A conformal image of the disc, of degree 13 and with twofold symmetry

The region is the image of |z| < 1 under f = z + 2z³/9 + 2z⁵/15 + z⁷/21 + z⁹/27 + z¹¹/33 + z¹³/39. Bound the lowest eigenvalue λ of the continuum −∇² with a hard wall.

Bounds are rounded outwards (lower ones down, upper ones up). Gaps and percentages come from the printed bounds.

Here f′ = 1 + 2z²/3 + 2z⁴/3 + z⁶/3 + z⁸/3 + z¹⁰/3 + z¹²/3. As (1 − z²)f′ = 1 − z²/3 − z⁶/3 − z¹⁴/3 has a positive real part, f is close-to-convex and so one-to-one (Kaplan). Pulled back to the disc, with z = r exp(iθ), the problem is −∇²ψ = λ|f′|²ψ. The area is π(1 + 4/27 + 4/45 + 1/63 + 1/81 + 1/99 + 1/117) ≤ 1.28391π, so with j = 2.4048255…, Faber–Krahn gives λ ≥ j²/1.28391 ≥ 4.504. The trial state 1 − r² gives λ ≤ 1/(1/6 + 1/135 + 2/945 + 1/4536 + 1/8910 + 1/15444 + 1/24570) ≤ 5.662. The torsion function solves −∇²w₁ = |f′|² term by term:

source | term of w₁ | ∫source×w₁/π
1 | (1 − r²)/4 | 0.139131
4r⁴/9 | (1 − r⁶)/81 | 0.010729
4r⁸/9 | (1 − r¹⁰)/225 | 0.004386
r¹²/9 | (1 − r¹⁴)/1764 | 0.000596
r¹⁶/9 | (1 − r¹⁸)/2916 | 0.000374
r²⁰/9 | (1 − r²²)/4356 | 0.000257
r²⁴/9 | (1 − r²⁶)/6084 | 0.000187
4r²/3 × cos 2θ | (r² − r⁴)/9 × cos 2θ | 0.008558
8r⁶/9 × cos 2θ | 2(r² − r⁸)/135 × cos 2θ | 0.002383
4r¹⁰/9 × cos 2θ | (r² − r¹²)/315 × cos 2θ | 0.000656
2r¹⁴/9 × cos 2θ | (r² − r¹⁶)/1134 × cos 2θ | 0.000208
2r¹⁸/9 × cos 2θ | (r² − r²⁰)/1782 × cos 2θ | 0.000144
2r²²/9 × cos 2θ | (r² − r²⁴)/2574 × cos 2θ | 0.000105
4r⁴/3 × cos 4θ | (r⁴ − r⁶)/15 × cos 4θ | 0.002007
4r⁸/9 × cos 4θ | (r⁴ − r¹⁰)/189 × cos 4θ | 0.000368
4r¹²/9 × cos 4θ | (r⁴ − r¹⁴)/405 × cos 4θ | 0.000233
2r¹⁶/9 × cos 4θ | (r⁴ − r¹⁸)/1386 × cos 4θ | 0.000080
2r²⁰/9 × cos 4θ | (r⁴ − r²²)/2106 × cos 4θ | 0.000059
2r⁶/3 × cos 6θ | (r⁶ − r⁸)/42 × cos 6θ | 0.000255
4r¹⁰/9 × cos 6θ | (r⁶ − r¹²)/243 × cos 6θ | 0.000109
4r¹⁴/9 × cos 6θ | (r⁶ − r¹⁶)/495 × cos 6θ | 0.000075
2r¹⁸/9 × cos 6θ | (r⁶ − r²⁰)/1638 × cos 6θ | 0.000028
2r⁸/3 × cos 8θ | (r⁸ − r¹⁰)/54 × cos 8θ | 0.000122
4r¹²/9 × cos 8θ | (r⁸ − r¹⁴)/297 × cos 8θ | 0.000057
4r¹⁶/9 × cos 8θ | (r⁸ − r¹⁸)/585 × cos 8θ | 0.000042
2r¹⁰/3 × cos 10θ | (r¹⁰ − r¹²)/66 × cos 10θ | 0.000057
4r¹⁴/9 × cos 10θ | (r¹⁰ − r¹⁶)/351 × cos 10θ | 0.000028
2r¹²/3 × cos 12θ | (r¹² − r¹⁴)/78 × cos 12θ | 0.000023

The last column adds up to m₁ ≤ 0.17126. The disc with the same torsional rigidity πm₁ has a lower level (Kohler-Jobin), so λ ≥ j²/√(8m₁) ≥ 4.9407. Iterate −∇²wₙ₊₁ = |f′|²wₙ exactly, with mₙ = ∫|f′|²wₙ/π and m₀ = area/π. Then wₙ has the energy m₂ₙ₋₁/m₂ₙ, an upper bound, and the variance m₂ₙ₋₂/m₂ₙ − (m₂ₙ₋₁/m₂ₙ)². From below, Payne–Rayner's (∫ψ)² ≥ (4π/λ)∫ψ² gives λ²ⁿ⁺¹ ≥ 4/m₂ₙ, and Temple can use λ₂ ≥ 9, twice Faber–Krahn's bound (Krahn–Szegő).

n | m₂ₙ₋₁ | m₂ₙ | variance | Payne–Rayner | Temple | upper | Temple's gap/upper | time so far
1 | 0.171255 | 0.0305514 | 10.603 | 5.0778 | 2.481 | 5.606 | 56% | 9 ms
2 | 0.00565142 | 0.00105376 | 0.23 | 5.1983 | 5.299 | 5.3631 | 1.2% | 60 ms
3 | 0.000196914 | 3.68215×10⁻⁵ | 0.019 | 5.2411 | 5.3425 | 5.3478 | 0.099% | 0.2 s

The best mixtures of the first two, three and four iterates put λ in [5.316, 5.352], [5.34548, 5.34613] and [5.346080, 5.346083]. Against the last upper bound, Faber–Krahn is 16% too low, and Kohler-Jobin 7.6%.